Exact dimer ground states of a spin-(½, ½, 3/2, 3/2, ½) chain with two dimers and a lone spin per cell

Each cell n ∈ ℤ has spins aₙ, bₙ, cₙ, dₙ and fₙ of lengths ½, ½, 3/2, 3/2 and ½ (ħ = 1), in that order. With Tₙ = aₙ + bₙ and Uₙ = cₙ + dₙ,

H = D + λV, D = Σₙ [0.5 Tₙ² + 0.5 Uₙ²], V = Σₙ [cₙ·Tₙ + dₙ·Tₙ + fₙ·Tₙ + aₙ₊₁·Uₙ].

Singlets on these dimers have energy 0. Bracket the range −λ₋ ≤ λ ≤ λ₊ in which no state is lower.

Bounds are rounded outwards (lower ones down, upper ones up), but values after ≈ are rounded to the nearest. Percentages come from the printed bounds.

If C is a spin, or a sum of spins, outside a dimer of total spin T, and has length at most ℓ, then −r T²/2 ≤ C·T ≤ ℓ T²/2, with r = 1 for ℓ = ½ and ℓ + 1 otherwise, the triplet being the worst case. H ≥ 0 as long as each dimer's term in D pays for its terms in λV.

For λ > 0, the terms of V, grouped by dimer, obey (cₙ + dₙ + fₙ)·Tₙ ≥ −(9/2) Tₙ²/2 and aₙ₊₁·Uₙ ≥ −Uₙ²/2, so λ₊ ≥ 2/9. H is also the sum of the translates of

0.5 T₁² + 0.5 U₁² + λ[c₁·T₁ + d₁·T₁ + f₁·T₁ + a₂·U₁],

which on a₁…a₂ first turns negative at |λ| = 0.5858 for total spin 0, 0.7780 for 1, 1.0797 for 2 and 1.9155 for 3 (and no sooner for any other), so λ₊ ≥ 0.585.

Any state with ⟨λV⟩ < 0 wins once |λ| > ⟨D⟩/|⟨V⟩|. Trial states that gained little or nothing are left out. As a product state that repeats every two cells, couple a₁ + b₁ (spin 1) with f₁ to total spin ½, pointing up, so that, for example, ⟨a₁·f₁⟩ = −1/2, ⟨aᶻ₁⟩ = 1/3 and ⟨fᶻ₁⟩ = −1/6; couple c₁ + a₂ (spin 2) with d₁ to total spin ½, pointing down, so that ⟨c₁·d₁⟩ = −27/8, ⟨d₁·a₂⟩ = −9/8, ⟨cᶻ₁⟩ = −3/4, ⟨aᶻ₂⟩ = −1/4 and ⟨dᶻ₁⟩ = 1/2; couple b₂ with f₂ to a singlet, so that ⟨b₂·f₂⟩ = −3/4; couple c₂ with d₂ to a singlet, so that ⟨c₂·d₂⟩ = −15/4. Per cell this has ⟨D⟩ = 17/16 and ⟨V⟩ = −55/48, so λ₊ ≤ 51/55 ≈ 0.9273. The best state of a finite run, with singlets and unpolarized lone spins elsewhere, gives λ₊ ≤ 4/5 on a₁…f₁ (total spin ½) and 0.7144 on a₁…b₂ (½). Sharing each term among its copies in a cluster, equally or optimally, gives these lower bounds on λ₊:

best cluster tried of each length | equal shares | optimized | short of 0.7144 by | time
a₁…a₂ | 0.585 | 0.585 | 18% | 0.03 s
f₁…a₃ | 0.585 | 0.585 | 18% | 0.04 s
c₁…f₂ | 0.5999 | 0.637 | 11% | 0.6 s
c₁…a₃ | 0.509 | 0.6399 | 10% | 3 s

So 0.6399 ≤ λ₊ ≤ 0.7144. The lower bound comes from the row c₁…a₃, and the upper from the finite run a₁…b₂, by separate certificates that are not printed.

For λ < 0, the terms of −V, grouped by dimer, obey −(cₙ + dₙ + fₙ)·Tₙ ≥ −(7/2) Tₙ²/2 and −aₙ₊₁·Uₙ ≥ −(1/2) Uₙ²/2, so λ₋ ≥ 2/7. H is also the sum of the translates of

0.5 T₁² + 0.5 U₁² + λ[c₁·T₁ + d₁·T₁ + f₁·T₁ + a₂·U₁],

which on a₁…a₂ first turns negative at |λ| = 1.5616 for total spin 2, 1.0000 for 3, 1.1429 for 4 and 1.4000 for 5 (and no sooner for any other), so λ₋ ≥ 1.

As a product state that repeats every cell, point a₁, b₁, c₁, d₁, f₁ up. Per cell this has ⟨D⟩ = 7 and ⟨V⟩ = 5, so λ₋ ≤ 7/5. Finite runs give λ₋ ≤ 4/3 on a₁…f₁ (total spin 5/2) and 1.1280 on a₁…b₂ (5/2). Matrix-product states of bond dimension χ give λ₋ ≤ 2.0001/1.9999 ≤ 1.0002 (χ = 8). Optimally weighted clusters of up to 6 spins add nothing visible to 1. So 1 ≤ λ₋ ≤ 1.0002. The upper bound comes from the state with χ = 8, by a separate certificate that is not printed.